Hydrogen in a spherical cavity: local-energy bounds

In atomic units, H = −½∇² − 1/r acts in the 3D continuum region r < 0.5, with ψ = 0 at r = 0.5. Bound E, the second level with ℓ = 0, from both sides. Levels are counted within that sector.

Bounds, including intermediate ones, are rounded outwards (lower ones down, upper ones up). Gaps and shortfalls come from the printed numbers.

Removing the wall at r = 0.5 lowers every level, to the Coulomb level n = 2, so E ≥ −1²/(2·2²) = −0.1250. A share 0.08 of the kinetic energy holds −1/r above its level n = 1, −0.5/0.08. The other 0.92 sees the empty cavity, whose second level exceeds 78.95, so E ≥ 0.92·78.95 − 0.5/0.08 ≥ 66.38. The tangent 1/r ≤ (3/32)/r² + 8/3 turns the empty cavity's Bessel order 1/2 into 1/4. That function's second positive zero exceeds 5.906, so E ≥ 5.906²/0.5 − 8/3 ≥ 67.09.

Put r = ½x and write the radial function as f(x). On 0 < x < 1,
  Hf = [−2x f″ − 4f′ − 2f]/x.
The boundary condition is f(1) = 0. Any such f with one simple node and a bounded local energy e = Hf/f is the second eigenfunction of H − e, with eigenvalue 0, so E lies between the extremes of e. The node is put at x = 1/2. For e to stay finite, f needs f′(0) = −½f(0) (the cusp), f″(1) = −2f′(1) and f″(1/2) = −4f′(1/2).

The simplest choice is f = 18 − 9x − 141x² + 212x³ − 72x⁴ − 8x⁵ = (1 − x)(1 − 2x)(18 + 45x − 42x² − 4x³). Then e = (1710 + 324x + 8x²)/(18 + 45x − 42x² − 4x³), which is least near x = 0.45 and greatest at x = 1, so 63.2 ≤ E ≤ 2042/17.

Degree 6 allows:
  f = (1 − x)(1 − 2x)(18 + 45x + 9x² − 106x³ + 51x⁴) = 18 − 9x − 90x² − 43x³ + 387x⁴ − 365x⁵ + 102x⁶,
  f′ = −9 − 180x − 129x² + 1548x³ − 1825x⁴ + 612x⁵,
  f″ = −180 − 258x + 4644x² − 7300x³ + 3060x⁴,
  x·Hf = 1098x + 1212x² − 15394x³ + 21126x⁴ − 7838x⁵ − 204x⁶,
  e = (1098 + 4506x − 4072x² − 102x³)/(18 + 45x + 9x² − 106x³ + 51x⁴).
Expand both polynomials in x^j(1 − x)^(4 − j):
j | numerator | denominator | ratio
0 | 1098 | 18 | 61.0
1 | 8898 | 117 | 76.1
2 | 16034 | 252 | 63.6
3 | 9664 | 119 | 81.2
4 | 1430 | 17 | 84.1
The denominators are positive, so f has no other zero and e is a weighted mean of the ratios. Rows 0 and 4, rounded outwards, prove 61.0 ≤ E ≤ 84.2.

The next level in the sector is Δ ≈ 97.9 higher. Polynomials that share a numerical solution's node, near x = 0.4884, are fitted to flatten e about its energy. Checked exactly, they give:
degree | lower | upper | gap/Δ | seconds
7 | 71.1 | 73.9 | 0.029 | 0.01
9 | 72.60 | 72.73 | 0.0013 | 0.02
11 | 72.6708 | 72.6731 | 2.3e-5 | 0.03
13 | 72.672022 | 72.672055 | 3.4e-7 | 0.05

At E ≈ 72.672 the eigenfunction's series begins 1 − 0.5x − 5.97x² + 2.01x³ + 10.8x⁴ − 2.79x⁵, and f/18 begins 1 − 0.5x − 5x² − 2.39x³ + 21.5x⁴ − 20.3x⁵. The printed f of degree 6 has ⟨r⟩ ≈ 0.2488, against 0.2506 for the eigenfunction (both uncertified). Its bounds are 0.24 Δ apart, while its mean energy is only 1.0e-4 Δ below E (from unrounded values). With the node held at 1/2, the fit of degree 13 gives only 67.8 ≤ E ≤ 77.5, a gap of 0.099 Δ. The comparison bounds fall short of the best upper bound by 0.74 Δ (free atom), 0.064 Δ (shared kinetic energy) and 0.057 Δ (inverse-square tangent).

Local-energy bounds on the same level as the outer wall moves:
outer wall's r | lower | upper
0.35 | 152.181 | 152.182
0.45 | 90.500 | 90.501
0.5 | 72.672 | 72.673
0.65 | 41.873 | 41.874